Relaxation of a shock in a biased exclusion process with up to 3 particles a site

A particle hops from a site with a to a neighbour with b at rate u(a)v(b) times 16/17 to the right and 1/17 to the left, where u(1…3) = 2, 1, 1 and v(0…2) = 1, 1, 2. Detailed balance makes minus the generator similar to a symmetric H = Σhᵢ on the infinite chain. Bound Δ, the infimum of its positive spectrum over finite changes to the empty chain, the full chain and the kink that is empty on the left and full on the right.

All bounds are rounded outwards (lower ones down, upper ones up). The percentage width comes from the printed bounds, as does the percentage after “at least”, which is rounded down.

By occupations, minus the generator has these nonzero blocks on one bond:
01 10 (and 1 more with this spectrum): [[2,−2], [−32,32]]/17, eigenvalues 0, 2
02 11 20 (and 1 more with this spectrum): [[1,−1,0], [−32,34,−2], [0,−16,16]]/17, characteristic polynomial x(289x² − 867x + 530), eigenvalues 0, (51 − √481)/34, (51 + √481)/34
03 12 21 30: [[1,−1,0,0], [−64,65,−1,0], [0,−16,20,−4], [0,0,−16,16]]/17, characteristic polynomial x(289x³ − 1734x² + 2617x − 980), eigenvalues 0, 0.568, 1.53, 3.90
The largest eigenvalue of any block is at most 4. The slowest blocks on two bonds are
001 010 100 (and 1 more with this spectrum): [[2,−2,0], [−32,34,−2], [0,−32,32]]/17, eigenvalues 0, 26/17, 42/17
002 011 020 101 110 200 (and 1 more with this spectrum): [[1,−1,0,0,0,0], [−32,36,−2,−2,0,0], [0,−16,17,0,−1,0], [0,−32,0,34,−2,0], [0,0,−32,−32,66,−2], [0,0,0,0,−16,16]]/17, characteristic polynomial x(289x² − 1445x + 1092)(289x³ − 1445x² + 2200x − 996), eigenvalues 0, 0.831, (85 − √2857)/34, 1.64, 2.53, …
3 particles (and 1 more with this spectrum): eigenvalues 0, 0.574, 0.780, 0.988, 1.53, …
4 particles (and 1 more with this spectrum): eigenvalues 0, 0.786, 0.839, 0.931, 0.966, …

Upper bounds. A lone particle or hole has the band w(1 − (8/17)cos k), with w = 2, so Δ ≤ 18/17. A kink's sector has exactly one zero mode, so by min–max the second level of any truncation is at least Δ. The configurations …0033…, …001233…, …0010233…, …002133…, …0013233… give [[1,−1,0,0,0], [−64,69,−2,−1,−2], [0,−32,37,0,0], [0,−16,0,22,0], [0,−32,0,0,37]]/17, whose lowest level is about 0.000726 and whose second is at most 1.28. A droplet, a few particles in the empty chain or holes in the full one, has no zero mode, so its first level counts. It is taken up to translation, at k = 0. Keeping more and more configurations, and leaving out sectors that repeat a last bound:
sector of | configurations kept | Δ ≤ | seconds, including any abandoned larger truncations
…0033… | 5, 22, 198 | 1.28, 0.5865, 0.579620 | 0.7
…00133… | 7, 27, 232 | 0.961, 0.839, 0.782 | 0.8
…00200… | 3, 5, 9, 15, 31 | 0.846, 0.845, 0.845, 0.845, 0.845 | 0.05
…00300… | 6, 15, 45, 120, 496 | 0.826, 0.825, 0.825, 0.825, 0.825 | 1
…003100… | 10, 31, 122, 441 | 1.02, 0.898, 0.898, 0.898 | 1

Lower bounds. Let εₘ be the least nonzero level of m consecutive terms with open ends. Terms more than 1 apart commute, so their products are ≥ 0, and ‖h‖ ≤ 4. Squaring the block and adding its translates, as Knabe did, then gives Δ ≥ (mεₘ − 4)/(m − 1), which no length below makes positive. Gosset and Mozgunov's weights j(m + 1 − j) on the terms give (35/32)(ε₅ − 4/7) at m = 5. More flexibly, a semidefinite program makes Σᵢⱼhᵢhⱼ/(m − |i − j|) − γΣhᵢ/m + Y⊗1 − 1⊗Y ≥ 0 on the block, where Y acts on the excited states of m − 1 terms, within each class of strings that they connect. Over all translates Y cancels and only distant products are missing, so H² ≥ γH and Δ ≥ γ.
m | largest matrix | εₘ ≥ | particles in it | Gosset–Mozgunov | unknowns in Y | γ | seconds
2 | 12 | 0.5738 | 3 | none | 14 | 0.541 | 0.05
3 | 44 | 0.5740 | 3 | none | 258 | 0.57932 | 0.2
4 | 155 | 0.5740 | 3 | none | 3918 | 0.579597 | 16
5 | 580 | 0.5740 | 3 | 0.00281 | – | not run | 1

What mattered at m = 3. Each version of that inequality is limited by a worst block state (uncertified), whose products at distance 0, 1, … add up to about the best γ, in units of its energy. With Y = 0 it has 5, 90, 5% of its energy on successive terms, whereas Y forces equal shares.
version | % of its energy in the leading parts of h, by particles n on the bond | products by distance | γ
Y = 0 | n = 3: 87, n = 2: 6, n = 4: 6, n = 1: 1, the rest: 1 (100% in all before rounding) | 0.685, −0.141, 0.0003 | 0.543
no products beyond distance 1 | n = 3: 95, n = 2: 2, n = 4: 2, the rest: 1 | 0.851, −0.280 | 0.5714
full | n = 3: 93, n = 2: 3, n = 4: 3, the rest: 1 | 0.633, −0.055, 0.001 | 0.57932

So 0.579597 ≤ Δ ≤ 0.579620, a width of 0.0040% of the upper bound. The sector of …0033… therefore has a level at least 45% below the lone particle's and hole's bands.